Cutting a 12-site piece of the triangular lattice into fragments: lower bounds in the Hubbard model

The sites, with one orbital each, lie on a triangular grid:

   1   2   3   4   5
 6       7       8   9
  10  11          12

The 16 nearest-neighbour bonds are 1–2–3–4–5, 8–9, 10–11, 1–6, 2–7, 3–7, 4–8, 5–8, 5–9, 6–10, 7–11, 8–12 and 9–12. The Hamiltonian is H = −Σ tᵢⱼhᵢⱼ + U Σ nᵢ↑nᵢ↓, where hᵢⱼ = Σσ (c†ᵢσ cⱼσ + h.c.) hops along a bond. The hopping tᵢⱼ is 0.5 on 5–9, and 1 on the other bonds, with U = 8.

We bound E₀, the lowest energy of this finite lattice model with 14 electrons, using interacting pieces of at most six sites.

Bounds are rounded outwards (lower ones down, upper ones up). Gaps and percentages come from the printed numbers.

From above, the best determinant found, with Sᶻ = 2, gives 9.792 and a Lanczos vector of spin 0 over 627,264 determinants gives E₀ ≤ 8.483, with a hopping energy of −9.79. For a lower bound, put xᵢ = nᵢ − 1 and qᵢ = xᵢ²/2. Since Σxᵢ = 2, the on-site terms equal 8Σqᵢ + 8, and any multiple μ(Σxᵢ − 2) can be subtracted. If H is cut into pieces, E₀ is at least the sum of their lowest eigenvalues, each taken over all electron numbers N and spins S (Anderson's bound).

Start with the bonds. Each term is shared equally among those of the 16 pieces that contain it. Here μ = 3.6, which leaves a constant of 15.2. Like pieces share a row.

piece | how many | N, S | energy ≥
−h₁₂ + 4q₁ + (8/3)q₂ − 1.8x₁ − 1.2x₂ | 3 | 2, 0 | −0.953
−h₁₆ + 4(q₁ + q₆) − 1.8(x₁ + x₆) | 3 | 2, 0 | −0.829
−h₂₃ + (8/3)(q₂ + q₃) − 1.2(x₂ + x₃) | 5 | 2, 0 | −1.071
−h₄₈ + (8/3)q₄ + 2q₈ − 1.2x₄ − 0.9x₈ | 3 | 2, 0 | −1.156
−0.5h₅₉ + (8/3)(q₅ + q₉) − 1.2(x₅ + x₉) | 1 | 3, 1/2 | −0.367
−h₈,₁₂ + 2q₈ + 4q₁₂ − 0.9x₈ − 1.8x₁₂ | 1 | 2, 0 | −1.042

So E₀ ≥ 15.2 − 3×0.953 − 3×0.829 − 5×1.071 − 3×1.156 − 0.367 − 1.042 = −0.378. The pieces' ground states disagree: ⟨q₉⟩ is 0.094 in {9, 12} but 0.250 in {5, 9} (the symmetry-averaged trial state has 0.100). Moving a little of a term to the piece where it contributes the higher energy raises the sum.

The next table tunes the shares, then adds a free-electron piece that spans the whole graph (its minimum is −Σ|one-electron levels|), and then lets overlapping pieces trade terms Sᵢ·Sⱼ, xᵢxⱼ and longer hops that cancel in the sum. Each entry has its own tuned μ. A piece that lies inside a larger one is dropped.

pieces | how many | sites in each | equal | tuned | free piece | trades | gap/hopping energy | seconds
bonds | 16 | 2 | −0.26 | 0.16 | 3.45 | 3.45 | 51% | 1.1
stars (a site and its neighbours) | 9 | 3–5 | 6.60 | 7.09 | 7.09 | 7.13 | 14% | 2.0
connected triples | 21 | 3 | 4.37 | 6.55 | 6.55 | 6.59 | 19% | 3.6
connected sets of four | 26 | 4 | 5.27 | 7.23 | 7.23 | 7.37 | 11% | 11
bonds with all their neighbours | 10 | 4–6 | 6.88 | 7.68 | 7.68 | 7.77 | 7.3% | 16

For the bonds with all their neighbours, the three steps remove 50%, 0% and 6% of the equal shares' gap.

Here is a whole certificate on the bonds with all their neighbours, with the shares from the column “tuned” rounded. Here μ = 2.7, which leaves a constant of 13.4. Four pieces are left with no terms. Copies are images under the symmetry (1↔11, 2↔7, 6↔10). A piece's slack is its mean in the symmetry-averaged trial state less its bound.

piece | copies | N, S | energy ≥ | slack
−0.45h₁₂ − 0.25(h₁₆ + h₂₃) − 0.3h₂₇ − 0.2h₃₇ + 2.85q₁ + 3.3q₂ + 0.85q₃ + 0.7q₆ + q₇ − 0.95x₁ − 1.1x₂ − 0.2x₃ − 0.25(x₆ + x₇) | 2 | 5, 1/2 | −0.574 | 0.132
−0.55h₁₂ − 0.75h₁₆ − 0.5h₆,₁₀ + 5.15q₁ + 2.05q₂ + 5.2q₆ + 2.1q₁₀ − 1.75(x₁ + x₆) − 0.75x₂ − 0.7x₁₀ | 2 | 5, 1/2 | −0.789 | 0.173
−0.55(h₂₃ + h₃₇) − 0.4(h₂₇ + h₄₅) − 0.75h₃₄ − 0.35h₄₈ − 0.2h₅₈ + 1.65(q₂ + q₇) + 5.95q₃ + 4.25q₄ + 1.85q₅ + 0.7q₈ − 0.6(x₂ + x₇) − 2.05x₃ − 1.5x₄ − 0.7x₅ − 0.25x₈ | 1 | 7, 3/2 | −1.317 | 0.187
−0.25h₃₄ − 0.6h₄₅ − 0.65h₄₈ − 0.8h₅₈ − 0.5h₅₉ − (h₈₉ + h₈,₁₂ + h₉,₁₂) + 0.35q₃ + 3.75q₄ + 6.15q₅ + 7.3q₈ + 8(q₉ + q₁₂) − 0.25x₃ − 1.2x₄ − 2x₅ − 2.45x₈ − 2.7(x₉ + x₁₂) | 1 | 8, 0 | −1.728 | 0.057

So E₀ ≥ 13.4 − 2×0.574 − 2×0.789 − 1.317 − 1.728 = 7.629. The slacks of all copies add up to 0.854, which is this certificate's gap, and 41% of that lies in the piece on {1, 2, 6, 10} and its image. The best entry in the table of all the cuts gives 7.77 ≤ E₀ ≤ 8.483.